Onsager's lower bound for Ra⁷⁶⁺

Ra⁷⁶⁺ (magnesium-like radium) has 12 electrons and a fixed nucleus, with H = Σᵢ(−½∇ᵢ² − 88/rᵢ) + W (continuum, nonrelativistic, atomic units), where W sums 1/rᵢⱼ over 66 pairs. Bound its lowest energy E by replacing W with a one-electron potential.

Bounds are rounded outwards (lower ones down, upper ones up). Gaps and percentages come from the printed numbers.

The Hartree–Fock determinant [Ne] 3s² ¹S gives E ≤ −15439. Its repulsion, 887, is a spherical Hartree energy of 1045 less X = 158 for exchange and self-interaction. Dropping W leaves hydrogenic shells with 2, 8 and 2 electrons, so E ≥ −88²(2/2 + 8/8 + 2/18) ≥ −16349.

Smear each electron into a unit cloud ∝ exp(−|x − xᵢ|²/s²). By Newton's theorem two clouds repel by at most 1/rᵢⱼ, and the 12 clouds minus any screening charge σ have positive Coulomb energy, a square that we drop. If σ is a sum of Gaussians with charges q and radii a,

W ≥ Σᵢu(rᵢ) − D,  u(r) = Σq erf(r/√(a² + s²))/r − 1/(√(2π)s),  D = ΣΣqq′/√(π(a² + a′²)).

The electrons are now independent, so E is at least the sum of the 12 lowest levels of −½∇² − 88/r + u, less D. One Gaussian, with q = 11.1, a = 0.055 and s = 0.025, makes u = 11.1 erf(r/√0.00365)/r − 1/(0.025√(2π)) and D = 11.1²/(0.055√(2π)) ≤ 893.71. Sturm counts bound the levels from below, per electron: 1s² −3687.48, 2s² −839.14, 2p⁶ −825.65, 3s² −366.51, so E ≥ −14740.16 − 893.71 ≥ −15634.

Mean radii run from 0.017 to 0.16, so let each electron take, at each r, the allowed s that makes u largest. Each row refits the parameters (the first four rows start from the later ones), and its gap is measured from −15439.

Gaussians in σ | total charge | allowed widths | E ≥ | gap | gap/X | seconds
1 | 11.1 | 0.025 | −15634 | 195 | 1.23 | 0.4
3 | 12 | 0.025 | −15627 | 188 | 1.19 | 0.3
3 | 11.9 | 0.018, 0.039 | −15598 | 159 | 1.01 | 0.4
3 | 12 | 0.015, 0.027, 0.056 | −15587 | 148 | 0.937 | 0.4
1 | 10.6 | all | −15597 | 158 | 1.00 | 0.3
2 | 11.5 | all | −15578 | 139 | 0.880 | 0.4
3 | 11.9 | all | −15576 | 137 | 0.867 | 1

Of the first row's gap, more Gaussians alone remove 3.6%, free widths alone 19%, and both 30%.

With the single width 0.025, (q, a) = (1.3, 0.027), (7.5, 0.053), (3.2, 0.13) gives D ≤ 893.02 and, per electron, the lower bounds 1s² −3684.83, 2s² −839.68, 2p⁶ −826.27, 3s² −363.45, so E ≥ −14733.54 − 893.02 ≥ −15627.

The last row's (q, a) = (1.8, 0.017), (6.6, 0.051), (3.5, 0.13) gives D ≤ 944.61 (the unrounded sum of self-energies near 76.0, 341, 37.6 and cross terms near 249, 54.2, 187). At a few radii, with one term for each Gaussian and the smeared electron's self-energy last, adding the terms as rounded:

r | best s | u(r) | screened charge 88 − ru
0.01 | 0.012 | 91 + 140 + 30 − 33 = 228 | 85.7
0.02 | 0.015 | 71 + 134 + 30 − 27 = 208 | 83.8
0.05 | 0.025 | 35.3 + 103.9 + 28.5 − 16.0 = 151.7 | 80.4
0.1 | 0.047 | 17.9 + 63.3 + 24.3 − 8.5 = 97.0 | 78.3
0.2 | 0.097 | 9.0 + 32.7 + 16.1 − 4.1 = 53.7 | 77.3

Its lowest levels, beside those of the bare nucleus:

subshell | electrons | −88²/2n² | level ≥ | running sum
1s | 2 | −3872 | −3658.67 | −7317.34
2s | 2 | −968 | −836.06 | −8989.46
2p | 6 | −968 | −821.97 | −13921.28
3s | 2 | −430 | −355.01 | −14631.30

So E ≥ −14631.30 − 944.61 ≥ −15576, and the gap of 137 is 0.89% of the upper bound's size and 15% of the repulsion. Deleting each Gaussian in turn, without refitting, costs 64, 333 and 38.

Evaluating each step in the determinant splits the gap (uncertified):

source | first row | last row
smearing | 98.2 | 63.8
square: clouds about their mean | 87.5 | 71.7
square: that mean minus σ | 7.3 | 0.1
the rest: orbital relaxation, mesh and rounding | 2.0 | 1.4

The hole energy, u minus the potential of σ, stands in for exchange. Per electron:

orbital | ⟨r⟩ | s there | exchange | hole energy | ratio
1s | 0.017 | 0.014 | −30.5 | −46.0 | 1.5
2s | 0.071 | 0.033 | −11.3 | −19.7 | 1.7
2p | 0.060 | 0.029 | −11.1 | −22.6 | 2.0
3s | 0.16 | 0.076 | −3.62 | −8.78 | 2.4

Summed over the determinant's electrons, hole energies overshoot exchange by 31, 86 and 10 in shells n = 1, 2 and 3. The gap is 39% of the 3s orbital's binding energy, 351.